Where the heavier nuclei go in HeH₅⁶⁺ as a piece of the face-centred cubic lattice

Sites 1–6 are fixed at (0,0,0), (0,0,2), (0,1,1), (1,0,1), (1,1,2) and (2,2,2), in units of 1.1/√2. Arrangement I has He on 1; II has He on 2; III has He on 3; IV has He on 5; V has He on 6. The other sites hold protons. An electron in ℝ³ has H = −½Δ − Σ Zᵢ/rᵢ in atomic units, Zᵢ being the 6 charges and rᵢ its distances to them. How do I, II, III, IV and V rank by the ground energy E, and by E + U with the nuclear repulsion U?

Bounds are rounded outwards (lower ones down, upper ones up). Differences and the percentage come from the printed bounds.

First, each one's point group, its repulsion, and the upper bound from an atomic orbital exp(−Zᵢrᵢ) on the best site:
I (Cs): U = 11/1.1 + 2/√2.42 + 4/√3.63 + 1/2.2 + 2/√7.26 is in [14.5819, 14.5820]. Site 1 feels the potential 2/1.1 + 1/1.56 + 1/1.91 + 1/2.69 ≈ 3.35, and gives E ≤ −5.27.
II (Cs): U = 12/1.1 + 2/√2.42 + 3/√3.63 + 2/2.2 + 1/√7.26 is in [15.0495, 15.0496]. Site 2 feels the potential 3/1.1 + 1/1.56 + 1/2.2 ≈ 3.82, and gives E ≤ −5.71.
III (C₁): U = 13/1.1 + 1/√2.42 + 4/√3.63 + 1/2.2 + 1/√7.26 is in [15.3861, 15.3862]. Site 3 feels the potential 4/1.1 + 1/1.91 ≈ 4.16, and gives E ≤ −6.01.
IV (Cs): U = 13/1.1 + 1/√2.42 + 4/√3.63 + 1/2.2 + 1/√7.26 is in [15.3861, 15.3862]. Site 5 feels the potential 4/1.1 + 1/1.91 ≈ 4.16, and gives E ≤ −6.01.
V (Cs): U = 10/1.1 + 1/√2.42 + 5/√3.63 + 2/2.2 + 2/√7.26 is in [14.0094, 14.0095]. Site 6 feels the potential 1/1.1 + 2/1.91 + 1/2.2 + 1/2.69 ≈ 2.78, and gives E ≤ −4.74.

By Lieb's monotonicity theorem, E can't fall if none of the 15 distances shrinks. No matching of equal nuclei does that for any two of I, II, III, IV and V.

Write E = −k²/2. Relative to −½Δ + k²/2, each k/rᵢ has the eigenvalue 1/n on the nth shell of Sturmians (hydrogen orbitals with exponent k) about its site. Raising these to 1/(N+1) past shell N can only strengthen the attraction, and dropping them only weaken it, so finite matrices enclose E (Birman–Schwinger). The table has these enclosures, and how many of the 10 pairs they order.
N | I | II | III | IV | V | by E | by E+U | time
2 | [−7.01, −4.37] | [−7.14, −4.63] | [−7.22, −4.75] | [−7.19, −4.66] | [−6.85, −3.98] | 0 | 0 | 60 ms
4 | [−6.05, −5.66] | [−6.34, −5.96] | [−6.50, −6.14] | [−6.45, −6.11] | [−5.64, −5.35] | 6 | 4 | 0.1 s
6 | [−5.962, −5.871] | [−6.263, −6.177] | [−6.428, −6.345] | [−6.379, −6.298] | [−5.579, −5.522] | 9 | 9 | 0.3 s
8 | [−5.944, −5.905] | [−6.247, −6.208] | [−6.413, −6.376] | [−6.364, −6.326] | [−5.567, −5.543] | 10 | 10 | 1.5 s

With the best bounds above, the differences in E are IV − III in [0.012, 0.087], II − IV in [0.079, 0.156], I − II in [0.264, 0.342] and V − I in [0.338, 0.401]. So III < IV < II < I < V. The widest enclosure is 4.8% of the least difference between III and V, 0.809. The differences in E + U are I − V in [0.171, 0.235], II − I in [0.125, 0.204], III − II in [0.131, 0.208] and IV − III in [0.011, 0.088]. So V < I < II < III < IV.